Heat-bath dynamics of the ferromagnetic Ising chain in a field

Each site of an infinite chain has a spin + or −. A configuration's weight has a factor 9 for each pair of equal neighbours and 6 for each + spin. At rate 1 each site is redrawn given all the others. Bound the generator's gap Δ in equilibrium.

All bounds are rounded outwards (lower ones down, upper ones up), and net rates are rounded down. The percentage width comes from the printed bounds, as does the percentage after “at least”, which is rounded down.

Minus the generator is H = Σhᵢ, with projectors hᵢ = 1 − (conditional average over site i). In each context, with a dot for that site, the odds of +:− are
486:1 in +·+
6:1 in +·− −·+
2:27 in −·−

Path coupling gives Δ ≥ κ if a one-site difference between two copies always heals faster, by κ, than it spreads. It spreads to a neighbour at the difference of that neighbour's two flip rates. The worst contexts, one for each net rate:
context | healing rate | spreading rates at offsets −1,1 | net
++·++ | 1 | 480/3409, 480/3409 | 0.718
++·+− | 1 | 480/3409, 160/203 | 0.0710
−+·+− | 1 | 160/203, 160/203 | −117/203
So it fails.

H² is H plus anticommutators, and only nearby ones can be negative. They obey {hᵢ,hⱼ} ≥ −c(hᵢ + hⱼ), with c the largest canonical correlation below 1 between the two sites, given the rest. The leading cases, one for each nonzero value:
context | joint weights | c²
+··+ | [[2916,6], [6,1]] | 2880²/(2922·7·2922·7) = 230400/11621281
+··− | [[972,162], [2,27]] | 25920²/(1134·29·974·189) = 76800/692027
−··− | [[12,2], [2,27]] | 320²/(14·29·14·29) = 25600/41209
So c ≤ 160/203: H² ≥ (1 − 2c)H has coefficient −0.576 and fails.

The transfer matrix on +, − is [[54,1], [6,9]]. From x² − 63x + 480 = 0 its top eigenvalue is (63 + √2049)/2, with left vector (1, 0.02216) and right (1, 0.1329). Unrounded, these give P(++) = 0.99461, P(+−) = 0.00245, P(−+) = 0.00245, P(−−) = 0.00049.

Upper bounds. A test function Σₓe^(ikx)uₓ gives Δ ≤ f/S, its Dirichlet form over its variance, per site. Below, [w] is 1 where the string w occurs and 0 elsewhere. For u = spin at k = 0, f sums probability × rate × |change|² over one direction of each move that contributes: +(−→+)+ 0.00204 × 486/487 × 4; +(−→+)− 0.000407 × 6/7 × 4; −(−→+)+ 0.000407 × 6/7 × 4; −(−→+)− 0.0000812 × 2/29 × 4. S is the Fourier sum of the covariances at all distances, and both come from unrounded values. The best few distinct bounds from each length of string, with k the best multiple of π/2 or π/3 for each u:
u | mean | covariance at distance 0, 1, … | k | S | f | Δ ≤
spin | 0.994 | 0.0117, 0.00192, 0.000314 | 0 | 0.01630 | 0.01096 | 0.673
[++] | 0.995 | 0.00536, 0.00291, 0.000477 | 0 | 0.01233 | 0.008847 | 0.718
[+−] | 0.00245 | 0.00244, −6.00×10⁻⁶, −9.82×10⁻⁷ | 0 | 0.002428 | 0.002043 | 0.842
[+++] | 0.992 | 0.00777, 0.00533, 0.00290 | 0 | 0.0254 | 0.0190 | 0.749
[++−] | 0.00244 | 0.00244, −5.97×10⁻⁶, −5.97×10⁻⁶ | 0 | 0.002410 | 0.002029 | 0.842
[++++] | 0.990 | 0.0102, 0.00773, 0.00530, 0.00289 | 0 | 0.0431 | 0.0331 | 0.768
Optimizing u on 2, 3, 4, 7, 9 sites (2, 4, 8, 64, 256 parameters, 0.6 s) gives Δ ≤ 0.669, 0.653, 0.647, 0.643, 0.643 at k = 0.

Lower bounds. Let εₘ be the least nonzero level of m consecutive terms with the worst fixed boundary. Terms more than 1 apart commute, so their products are ≥ 0, and ‖h‖ ≤ 1. Squaring the block and adding its translates, as Knabe did, then gives Δ ≥ (mεₘ − 1)/(m − 1). Gosset and Mozgunov's weights j(m + 1 − j) on the terms give (75/77)(ε₈ − 1/15) at m = 8. A semidefinite program also finds a γ for which H² − γH splits into positive m-term pieces and positive distant products, so Δ ≥ γ.
m | largest matrix | εₘ ≥ | that boundary | Knabe | Gosset–Mozgunov | unknowns in the program | γ | seconds
2 | 4 | 0.2118 | −…− | none | none | 4 | fails (≈ −0.16) | <0.01
3 | 8 | 0.1283 | −…− | none | none | 24 | 0.118 | 0.01
4 | 16 | 0.1364 | −…− | none | none | 112 | 0.246 | 0.02
5 | 32 | 0.1659 | −…− | none | 0.0252 | 480 | 0.337 | 0.1
6 | 64 | 0.2016 | −…− | 0.0419 | 0.0979 | 1984 | 0.420 | 2
7 | 128 | 0.2395 | −…− | 0.112 | 0.156 | 8064 | 0.501 | 88
8 | 256 | 0.2782 | −…− | 0.175 | 0.206 | – | not run | 0.1

So 0.501 ≤ Δ ≤ 0.643, a width of 22% of the upper bound. The level ε₈ ≤ 0.2783, with 5, 13, 16, 16, 16, 16, 13, 5% of its energy on successive terms, lies at least 44% below Δ: the ends put it inside the bulk gap.